# Bounds from the two-particle reduced Hamiltonian: one Cr–H σ bond and one C–O π bond of CrH(CO)₅⁺

CrH(CO)₅⁺, octahedral at the metal. Bond lengths in Å: Cr–H 1.65; C11–O12 1.15. We keep 4 electrons in 4 localized RHF/6-31G orbitals, and freeze the other 90. Filled in the mean field: 1 = π(C11–O12), 2 = σ(Cr–H). Empty: 3 = π*(C11–O12), 4 = σ*(Cr–H).

H = Σ h_pq E_pq + ½ Σ (pq|rs) (E_pq E_rs − δ_qr E_ps), where E_pq = a†_p↑ a_q↑ + a†_p↓ a_q↓. It is defined by these rounded integrals, in units of 10 millihartree, with h_pq = h_qp and (pq|rs) = (qp|rs) = (rs|pq). Any others are zero.
h11 = −181, h22 = −149, h33 = −136, h44 = −93, h12 = −2, h13 = 5, h14 = −1, h23 = −1, h24 = 4, h34 = −1
(11|11) = 62, (11|22) = 18, (11|33) = 52, (11|44) = 18, (22|22) = 51, (22|33) = 22, (22|44) = 42, (33|33) = 55, (33|44) = 24, (44|44) = 57
(13|13) = 15, (23|23) = 1, (24|24) = 9
(11|13) = −12, (11|23) = 3, (11|24) = 1, (11|34) = −1, (22|12) = −1, (22|13) = 3, (22|23) = −4, (22|24) = −5, (22|34) = 2, (33|12) = 1, (33|13) = 2, (33|23) = 3, (33|24) = 1, (33|34) = −1, (44|13) = 4, (44|23) = −2, (44|24) = 7
(12|13) = 1, (23|24) = 2, (24|34) = −1

Proved bounds are rounded outwards, and the gaps between them come from the printed numbers. Means, estimates and other approximate numbers below are rounded one at a time, so a list of them can miss its exact total in the last digit, and one that shows as zero may just be small. The bounds and gains that are used to compare choices come from unrounded coefficients, so a proof with rounded ones can differ from them. Choices that are combined are tuned again together, so their gains do not simply add.

The aim is to bound the lowest energy E of 4 electrons from below, with a proof that diagonalizes only a two-particle matrix.

## A trial state

H is small enough to diagonalize numerically, so we use the ground state and its energy to choose a short trial state, allowing up to nine configurations and 36 determinants in all. For an upper bound, mix these configurations, where |↑2↓0⟩ means a†_1↑ a†_2↑ a†_2↓ a†_3↓ acting on the vacuum, and so on:
φ1 = |2200⟩
φ2 = |0220⟩
φ3 = |2002⟩
φ4 = |↑2↓0⟩ − |↓2↑0⟩
The determinant |2200⟩ has the energy −2·181 − 2·149 + 62 + 51 + 4·18 = −475. By the Slater–Condon rules, the lower triangle of ⟨φi|H + 475|φj⟩ is
φ1: 0
φ2: 15, 97
φ3: 9, 0, 118
φ4: −2, 26, 0, 114
Take ψ = 50 φ1 − 8 φ2 − 4 φ3 + 3 φ4. Then ⟨ψ|H + 475|ψ⟩ = −8326 and ⟨ψ|ψ⟩ = 2598, so E ≤ −475 − 8326/2598 ≤ −478.20.

## Putting every pair in the lowest pair state

Each of N particles belongs to N − 1 pairs, so H is the sum over all pairs of M/(N − 1), where M = h(1) + h(2) + (N − 1) v(1, 2) is Coleman's reduced Hamiltonian for two particles, and v is the repulsion. If M's lowest eigenvalue is m, then M − m is a sum of projectors on pair states, each of which contributes the square of an operator that removes a pair. There are N(N − 1)/2 pairs, so E ≥ N m/2.

Write s12 for the singlet pair state of orbitals 1 and 2, t12 for their triplets, and so on. The diagonal of M is 2 h_pp + (N − 1)(pp|pp) for s_pp, and h_pp + h_qq + (N − 1)((pp|qq) ± (pq|pq)) for s_pq and t_pq. All eigenvalues below include the off-diagonal elements too, and were bounded in exact arithmetic.

With N = 4 electrons, the diagonal is
s11 −176, s12 −276, s13 −116, s14 −220, s22 −145, s23 −216, s24 −89, s33 −107, s34 −157, s44 −15
t12 −276, t13 −206, t14 −220, t23 −222, t24 −143, t34 −157
Its lowest singlet and triplet eigenvalues are at least −280.93 and −280.72, so E ≥ −2·280.93 = −561.86.

The same can be done with the 4 holes. The completely filled state has the energy −239. Holes repel each other as electrons do, and their one-particle matrix is minus the Fock matrix of that state, h′_pq = −h_pq − Σ_r (2 (pq|rr) − (pr|rq)):
h′11 = −42, h′22 = −56, h′33 = −99, h′44 = −123, h′12 = 1, h′13 = −9, h′14 = 1, h′24 = −10, h′34 = 2

With N = 4 holes, the diagonal is
s11 102, s12 −44, s13 60, s14 −111, s22 41, s23 −86, s24 −26, s33 −33, s34 −150, s44 −75
t12 −44, t13 −30, t14 −111, t23 −92, t24 −80, t34 −150
Its lowest singlet and triplet eigenvalues are at least −151.67 and −151.23, so E ≥ −239 − 2·151.67 = −542.34.

Holes do better, so go on with holes. The bound is still about 64.1 below the upper bound.

## Limits on how the pairs can be distributed

From now on let s12 and t12 also stand for the mean numbers of hole pairs in those states, and n1 for the mean number of holes in orbital 1. Counting pairs gives 3 n1 = 2 s11 + Σ_q (s1q + t1q), over q ≠ 1. The bound lets all 6 pairs sit in one state, which fermions can't do. None of these quantities can be negative:
- 3 − Σ s, summed over all singlet states, which is half the excess of the total spin squared over its least value.
- 1 − n_p + s_pp, 2 − n_p − n_q + 2 s_pq and 6 − 3 n_p − 3 n_q + 2 t_pq, from squaring the operators that add a pair of holes (the D condition).
- n_p − 2 s_pp, n_p + s_pq − t_pq and 3 n_p − 3 s_pq − t_pq, from squaring the operators that flip a spin in p, or move a particle from p to q without or with a spin matrix (the G condition).
Subtracting any positive multiples of them from H only lowers it, and changes only the diagonal of M and a constant. Subtracting x s_pq or x t_pq lowers that element by 3x, and subtracting x n_p lowers each element by x for each of its particles in p.

Optimizing all 45 quantities together shows that they could raise the bound to about −488.38 (computed, not proved), and we look for a short proof that comes close to that. We add a few quantities at a time, and stop when the rest would close little of the gap to the upper bound.

## Round 1

The bound so far would be reached by about these numbers of pairs, after sharing out any under 0.1 among the rest:
s34 = 6
They imply n ≈ (0.00, 0.00, 2.00, 2.00), against (0.06, 0.01, 1.94, 1.99) in ψ. By itself a quantity can help only if it is negative for these numbers, and it can be used most heavily if it is nearly zero in ψ. Each table has a selection of the quantities not yet subtracted. Of those that are clearly negative, it has up to seven that are most negative compared with their effect on M, and any with Σ s. Of those that are clearly positive, it has the one that is smallest in ψ. The last column is what each quantity would add alone, with the best multiples (computed, not proved).

| quantity | for these numbers | in ψ | gain |
| --- | --- | --- | --- |
| 3 − Σ s | −3.00 | 0.00 | 0.4 |
| 1 − n3 + s33 | −1.00 | 0.02 | 33.8 |
| 1 − n4 + s44 | −1.00 | 0.01 | 29.8 |
| n4 − 2 s44 | 2.00 | 0.00 | 0.0 |
| 6 − 3 n3 − 3 n4 + 2 t34 | −6.00 | 0.00 | 0.4 |
| 3 n3 − 3 s34 − t34 | −12.00 | 0.04 | 0.9 |
| 3 n4 − 3 s34 − t34 | −12.00 | 0.17 | 0.9 |

Optimizing these together, and leaving out those that add little, leads us to subtract
35.4(1 − n3 + s33) + 47.2(1 − n4 + s44) + 13.2(n4 − 2 s44)

This leaves the constant 82.6 to pay, and the diagonal of M becomes
s11 102, s12 −44, s13 95.4, s14 −77, s22 41, s23 −50.6, s24 8, s33 −68.4, s34 −80.6, s44 −69.4
t12 −44, t13 5.4, t14 −77, t23 −56.6, t24 −46, t34 −80.6
Its lowest singlet and triplet eigenvalues are at least −85.12 and −84.3, so E ≥ −239 − 2·85.12 − 82.6 = −491.84.

## Round 2

The bound so far would be reached by about these numbers of pairs, after sharing out any under 0.1 among the rest:
s14 = 0.49, s23 = 0.25, s24 = 0.15, s33 = 0.64, s34 = 3.45, s44 = 1.02
They imply n ≈ (0.16, 0.13, 1.66, 2.04).

| quantity | for these numbers | in ψ | gain |
| --- | --- | --- | --- |
| 3 − Σ s | −3.00 | 0.00 | 1.1 |
| n2 − 2 s22 | 0.13 | 0.00 | 0.0 |
| 6 − 3 n1 − 3 n4 + 2 t14 | −0.62 | 0.04 | 0.4 |
| 3 n1 − 3 s14 − t14 | −0.98 | 0.00 | 0.7 |
| 6 − 3 n2 − 3 n4 + 2 t24 | −0.53 | 0.00 | 2.5 |
| 6 − 3 n3 − 3 n4 + 2 t34 | −5.11 | 0.00 | 1.1 |
| 3 n3 − 3 s34 − t34 | −5.37 | 0.04 | 1.3 |
| 3 n4 − 3 s34 − t34 | −4.22 | 0.17 | 0.9 |

Optimizing these together with the ones subtracted earlier, and leaving out those that add little, leads us to subtract, in all,
27.1(1 − n3 + s33) + 30.1(1 − n4 + s44) + 6.7(6 − 3 n2 − 3 n4 + 2 t24) + 0.2(6 − 3 n3 − 3 n4 + 2 t34)

This leaves the constant 98.6 to pay, and the diagonal of M becomes
s11 102, s12 −23.9, s13 87.7, s14 −60.2, s22 81.2, s23 −38.2, s24 44.9, s33 −58.9, s34 −71.5, s44 −63.7
t12 −23.9, t13 −2.3, t14 −60.2, t23 −44.2, t24 −49.3, t34 −72.7
Its lowest singlet and triplet eigenvalues are at least −75.48 and −75.46, so E ≥ −239 − 2·75.48 − 98.6 = −488.56.

## Where the slack is

As we saw, all the quantities together give about −488.38. They only change the diagonal of M. The full D, Q and G conditions, whose squares also mix different orbitals, would give about −478.39 with the same limit on the spin (both computed, not proved).

The lower bound is at most 10.36 below the upper bound. Evaluating each nonnegative part in ψ shows where that slack lies.

| part | slack |
| --- | --- |
| 27.1(1 − n3 + s33) | 0.67 |
| 30.1(1 − n4 + s44) | 0.19 |
| 6.7(6 − 3 n2 − 3 n4 + 2 t24) | 0.00 |
| 0.2(6 − 3 n3 − 3 n4 + 2 t34) | 0.00 |
| the pairs above the lowest eigenvalue of M | 9.50 |

## Result

So −488.56 ≤ E ≤ −478.20 is proved for this Hamiltonian. The window is 10.36 wide (about 104 millihartree). Diagonalizing in floating point gives E ≈ −478.38, which isn't part of the proof.

# The same method for one Cr–H σ bond and one C–O π bond of CrH(CO)₅⁺ with its Cr–H bond stretched to 2.45 Å

CrH(CO)₅⁺, octahedral at the metal, with its Cr–H bond stretched from 1.65 to 2.45 Å. Bond lengths in Å: C11–O12 1.15. We keep 4 electrons in 4 localized RHF/6-31G orbitals, and freeze the other 90. Filled in the mean field: 1 = π(C11–O12), 2 = σ(Cr–H). Empty: 3 = π*(C11–O12), 4 = σ*(Cr–H).

H = Σ h_pq E_pq + ½ Σ (pq|rs) (E_pq E_rs − δ_qr E_ps), where E_pq = a†_p↑ a_q↑ + a†_p↓ a_q↓. It is defined by these rounded integrals, in units of 10 millihartree, with h_pq = h_qp and (pq|rs) = (qp|rs) = (rs|pq). Any others are zero.
h11 = −179, h22 = −124, h33 = −131, h44 = −77, h12 = −2, h13 = 7, h14 = −1, h23 = −3, h24 = 2, h34 = −2
(11|11) = 62, (11|22) = 16, (11|33) = 52, (11|44) = 17, (22|22) = 41, (22|33) = 20, (22|44) = 32, (33|33) = 55, (33|44) = 21, (44|44) = 33
(13|13) = 15, (23|23) = 1, (24|24) = 7, (34|34) = 1
(11|13) = −12, (11|23) = 4, (11|24) = 1, (11|34) = −2, (22|12) = −1, (22|13) = 3, (22|14) = 1, (22|23) = −4, (22|24) = −5, (22|34) = 3, (33|12) = 1, (33|13) = 1, (33|23) = 5, (33|24) = 2, (33|34) = −2, (44|13) = 3, (44|23) = −1, (44|24) = 1, (44|34) = 1
(12|13) = 1, (13|14) = −1, (23|24) = 2, (23|34) = −1, (24|34) = −1

The aim is to bound the lowest energy E of 4 electrons from below, with a proof that diagonalizes only a two-particle matrix.

## A trial state

H is small enough to diagonalize numerically, so we use the ground state and its energy to choose a short trial state, allowing up to nine configurations and 36 determinants in all. For an upper bound, mix these configurations, where |20↑↓⟩ means a†_1↑ a†_1↓ a†_3↑ a†_4↓ acting on the vacuum, and so on:
φ1 = |2200⟩
φ2 = |0220⟩
φ3 = |2002⟩
φ4 = |20↑↓⟩ − |20↓↑⟩
φ5 = |2↑0↓⟩ − |2↓0↑⟩
The determinant |2200⟩ has the energy −2·179 − 2·124 + 62 + 41 + 4·16 = −439. By the Slater–Condon rules, the lower triangle of ⟨φi|H + 439|φj⟩ is
φ1: 0
φ2: 15, 103
φ3: 7, 0, 90
φ4: 4, 0, −8, 160
φ5: −2, 0, 10, 4, 94
Take ψ = 50 φ1 − 7 φ2 − 4 φ3 − φ4 + φ5. Then ⟨ψ|H + 439|ψ⟩ = −7311 and ⟨ψ|ψ⟩ = 2569, so E ≤ −439 − 7311/2569 ≤ −441.84.

## Putting every pair in the lowest pair state

All eigenvalues below include the off-diagonal elements too, and were bounded in exact arithmetic.

With N = 4 electrons, the diagonal is
s11 −172, s12 −255, s13 −109, s14 −205, s22 −125, s23 −192, s24 −84, s33 −97, s34 −142, s44 −55
t12 −255, t13 −199, t14 −205, t23 −198, t24 −126, t34 −148
Its lowest singlet and triplet eigenvalues are at least −260.61 and −260.5, so E ≥ −2·260.61 = −521.22.

The same can be done with the 4 holes. The completely filled state has the energy −247. Holes repel each other as electrons do, and their one-particle matrix is minus the Fock matrix of that state, h′_pq = −h_pq − Σ_r (2 (pq|rr) − (pr|rq)):
h′11 = −38, h′22 = −45, h′33 = −93, h′44 = −88, h′12 = 1, h′13 = −8, h′14 = −1, h′23 = −4, h′24 = −5, h′34 = 2

With N = 4 holes, the diagonal is
s11 110, s12 −35, s13 70, s14 −75, s22 33, s23 −75, s24 −16, s33 −21, s34 −115, s44 −77
t12 −35, t13 −20, t14 −75, t23 −81, t24 −58, t34 −121
Its lowest singlet and triplet eigenvalues are at least −117.76 and −121.64, so E ≥ −247 − 2·121.64 = −490.28.

Holes do better, so go on with holes. The bound is still about 48.4 below the upper bound.

## Limits on how the pairs can be distributed

From now on let s12 and t12 also stand for the mean numbers of hole pairs in those states, and n1 for the mean number of holes in orbital 1. Counting pairs gives 3 n1 = 2 s11 + Σ_q (s1q + t1q), over q ≠ 1. None of these quantities can be negative:
- 3 − Σ s, summed over all singlet states, which is half the excess of the total spin squared over its least value.
- 1 − n_p + s_pp, 2 − n_p − n_q + 2 s_pq and 6 − 3 n_p − 3 n_q + 2 t_pq, from squaring the operators that add a pair of holes (the D condition).
- n_p − 2 s_pp, n_p + s_pq − t_pq and 3 n_p − 3 s_pq − t_pq, from squaring the operators that flip a spin in p, or move a particle from p to q without or with a spin matrix (the G condition).
Subtracting x s_pq or x t_pq lowers that element by 3x, and subtracting x n_p lowers each element by x for each of its particles in p.

Optimizing all 45 quantities together shows that they could raise the bound to about −456.61 (computed, not proved), and we look for a short proof that comes close to that.

## Round 1

The bound so far would be reached by about these numbers of pairs, after sharing out any under 0.1 among the rest:
t34 = 6
They imply n ≈ (0.00, 0.00, 2.00, 2.00), against (0.04, 0.01, 1.96, 1.99) in ψ. The last column is what each quantity would add alone, with the best multiples (computed, not proved).

| quantity | for these numbers | in ψ | gain |
| --- | --- | --- | --- |
| 3 − Σ s | 3.00 | 0.00 | 0.0 |
| 1 − n3 + s33 | −1.00 | 0.02 | 29.4 |
| 1 − n4 + s44 | −1.00 | 0.01 | 16.4 |
| 2 − n3 − n4 + 2 s34 | −2.00 | 0.00 | 1.3 |
| n3 + s34 − t34 | −4.00 | 0.01 | 2.6 |
| n4 + s34 − t34 | −4.00 | 0.04 | 2.6 |

Optimizing these together, and leaving out those that add little, leads us to subtract
2.4(3 − Σ s) + 41.4(1 − n3 + s33)

This leaves the constant 48.6 to pay, and the diagonal of M becomes
s11 117.2, s12 −27.8, s13 118.6, s14 −67.8, s22 40.2, s23 −26.4, s24 −8.8, s33 −55.2, s34 −66.4, s44 −69.8
t12 −35, t13 21.4, t14 −75, t23 −39.6, t24 −58, t34 −79.6
Its lowest singlet and triplet eigenvalues are at least −80.84 and −80.81, so E ≥ −247 − 2·80.84 − 48.6 = −457.28.

## Where the slack is

As we saw, all the quantities together give about −456.61. They only change the diagonal of M. The full D, Q and G conditions, whose squares also mix different orbitals, would give about −442.00 with the same limit on the spin (both computed, not proved).

The lower bound is at most 15.44 below the upper bound.

| part | slack |
| --- | --- |
| 2.4(3 − Σ s) | 0.00 |
| 41.4(1 − n3 + s33) | 0.79 |
| the pairs above the lowest eigenvalue of M | 14.64 |
| rounding of the total and of the rows above | 0.01 |

## Result

So −457.28 ≤ E ≤ −441.84 is proved for this Hamiltonian. The window is 15.44 wide (about 154 millihartree). Diagonalizing in floating point gives E ≈ −441.99, which isn't part of the proof.

# The same method for one Cr–H σ bond and one C–O π bond of CrH(CO)₅⁺ with its Cr–H bond stretched to 3.40 Å

CrH(CO)₅⁺, octahedral at the metal, with its Cr–H bond stretched from 1.65 to 3.40 Å. Bond lengths in Å: C11–O12 1.15. We keep 4 electrons in 4 localized RHF/6-31G orbitals, and freeze the other 90. Filled in the mean field: 1 = π(C11–O12), 2 = σ(Cr–H). Empty: 3 = π*(C11–O12), 4 = σ*(Cr–H).

H = Σ h_pq E_pq + ½ Σ (pq|rs) (E_pq E_rs − δ_qr E_ps), where E_pq = a†_p↑ a_q↑ + a†_p↓ a_q↓. It is defined by these rounded integrals, in units of 10 millihartree, with h_pq = h_qp and (pq|rs) = (qp|rs) = (rs|pq). Any others are zero.
h11 = −176, h22 = −107, h33 = −128, h44 = −72, h12 = −3, h13 = 8, h23 = −5, h24 = 1, h34 = −2
(11|11) = 62, (11|22) = 15, (11|33) = 51, (11|44) = 17, (22|22) = 34, (22|33) = 18, (22|44) = 26, (33|33) = 54, (33|44) = 20, (44|44) = 27
(13|13) = 15, (23|23) = 2, (24|24) = 7, (34|34) = 1
(11|12) = 1, (11|13) = −12, (11|23) = 5, (11|24) = 2, (11|34) = −2, (22|12) = −1, (22|13) = 2, (22|14) = 1, (22|23) = −3, (22|24) = −4, (22|34) = 2, (33|12) = 2, (33|13) = 1, (33|14) = −1, (33|23) = 6, (33|24) = 2, (33|34) = −2, (44|13) = 3, (44|23) = −1, (44|24) = 1, (44|34) = 1
(12|13) = 2, (12|23) = 1, (12|24) = 1, (13|14) = −1, (13|23) = 1, (23|24) = 2, (23|34) = −1, (24|34) = −1

The aim is to bound the lowest energy E of 4 electrons from below, with a proof that diagonalizes only a two-particle matrix.

## A trial state

H is small enough to diagonalize numerically, so we use the ground state and its energy to choose a short trial state, allowing up to nine configurations and 36 determinants in all. For an upper bound, mix these configurations, where |↑2↓0⟩ means a†_1↑ a†_2↑ a†_2↓ a†_3↓ acting on the vacuum, and so on:
φ1 = |2200⟩
φ2 = |0220⟩
φ3 = |2002⟩
φ4 = |↑2↓0⟩ − |↓2↑0⟩
φ5 = |20↑↓⟩ − |20↓↑⟩
The determinant |2200⟩ has the energy −2·176 − 2·107 + 62 + 34 + 4·15 = −410. By the Slater–Condon rules, the lower triangle of ⟨φi|H + 410|φj⟩ is
φ1: 0
φ2: 15, 96
φ3: 7, 0, 71
φ4: −2, 24, 0, 112
φ5: 4, 0, −8, −2, 124
Take ψ = 20 φ1 − 3 φ2 − 2 φ3 + φ4 − φ5. Then ⟨ψ|H + 410|ψ⟩ = −1388 and ⟨ψ|ψ⟩ = 417, so E ≤ −410 − 1388/417 ≤ −413.32.

## Putting every pair in the lowest pair state

All eigenvalues below include the off-diagonal elements too, and were bounded in exact arithmetic.

With N = 4 electrons, the diagonal is
s11 −166, s12 −238, s13 −106, s14 −197, s22 −112, s23 −175, s24 −80, s33 −94, s34 −137, s44 −63
t12 −238, t13 −196, t14 −197, t23 −187, t24 −122, t34 −143
Its lowest singlet and triplet eigenvalues are at least −245.64 and −242.08, so E ≥ −2·245.64 = −491.28.

The same can be done with the 4 holes. The completely filled state has the energy −251. Holes repel each other as electrons do, and their one-particle matrix is minus the Fock matrix of that state, h′_pq = −h_pq − Σ_r (2 (pq|rr) − (pr|rq)):
h′11 = −37, h′22 = −36, h′33 = −86, h′44 = −73, h′13 = −6, h′14 = 1, h′23 = −5, h′24 = −7, h′34 = 4

With N = 4 holes, the diagonal is
s11 112, s12 −28, s13 75, s14 −59, s22 30, s23 −62, s24 −10, s33 −10, s34 −96, s44 −65
t12 −28, t13 −15, t14 −59, t23 −74, t24 −52, t34 −102
Its lowest singlet and triplet eigenvalues are at least −100.23 and −102.84, so E ≥ −251 − 2·102.84 = −456.68.

Holes do better, so go on with holes. The bound is still about 43.4 below the upper bound.

## Limits on how the pairs can be distributed

From now on let s12 and t12 also stand for the mean numbers of hole pairs in those states, and n1 for the mean number of holes in orbital 1. Counting pairs gives 3 n1 = 2 s11 + Σ_q (s1q + t1q), over q ≠ 1. None of these quantities can be negative:
- 3 − Σ s, summed over all singlet states, which is half the excess of the total spin squared over its least value.
- 1 − n_p + s_pp, 2 − n_p − n_q + 2 s_pq and 6 − 3 n_p − 3 n_q + 2 t_pq, from squaring the operators that add a pair of holes (the D condition).
- n_p − 2 s_pp, n_p + s_pq − t_pq and 3 n_p − 3 s_pq − t_pq, from squaring the operators that flip a spin in p, or move a particle from p to q without or with a spin matrix (the G condition).
Subtracting x s_pq or x t_pq lowers that element by 3x, and subtracting x n_p lowers each element by x for each of its particles in p.

Optimizing all 45 quantities together shows that they could raise the bound to about −429.25 (computed, not proved), and we look for a short proof that comes close to that.

## Round 1

The bound so far would be reached by about these numbers of pairs, after sharing out any under 0.1 among the rest:
t34 = 6
They imply n ≈ (0.00, 0.00, 2.00, 2.00), against (0.05, 0.03, 1.95, 1.98) in ψ. The last column is what each quantity would add alone, with the best multiples (computed, not proved).

| quantity | for these numbers | in ψ | gain |
| --- | --- | --- | --- |
| 3 − Σ s | 3.00 | 0.00 | 0.0 |
| 1 − n3 + s33 | −1.00 | 0.02 | 20.9 |
| 1 − n4 + s44 | −1.00 | 0.01 | 9.9 |
| 2 − n3 − n4 + 2 s34 | −2.00 | 0.01 | 0.9 |
| n3 + s34 − t34 | −4.00 | 0.03 | 1.8 |
| n4 + s34 − t34 | −4.00 | 0.06 | 1.8 |

Optimizing these together, and leaving out those that add little, leads us to subtract
2.6(3 − Σ s) + 37.4(1 − n3 + s33)

This leaves the constant 45.2 to pay, and the diagonal of M becomes
s11 119.8, s12 −20.2, s13 120.2, s14 −51.2, s22 37.8, s23 −16.8, s24 −2.2, s33 −39.6, s34 −50.8, s44 −57.2
t12 −28, t13 22.4, t14 −59, t23 −36.6, t24 −52, t34 −64.6
Its lowest singlet and triplet eigenvalues are at least −67.35 and −67.36, so E ≥ −251 − 2·67.36 − 45.2 = −430.92.

## Where the slack is

As we saw, all the quantities together give about −429.25. They only change the diagonal of M. The full D, Q and G conditions, whose squares also mix different orbitals, would give about −413.57 with the same limit on the spin (both computed, not proved).

The lower bound is at most 17.60 below the upper bound.

| part | slack |
| --- | --- |
| 2.6(3 − Σ s) | 0.00 |
| 37.4(1 − n3 + s33) | 0.81 |
| the pairs above the lowest eigenvalue of M | 16.78 |
| rounding of the total and of the rows above | 0.01 |

## Result

So −430.92 ≤ E ≤ −413.32 is proved for this Hamiltonian. The window is 17.60 wide (about 176 millihartree). Diagonalizing in floating point gives E ≈ −413.54, which isn't part of the proof.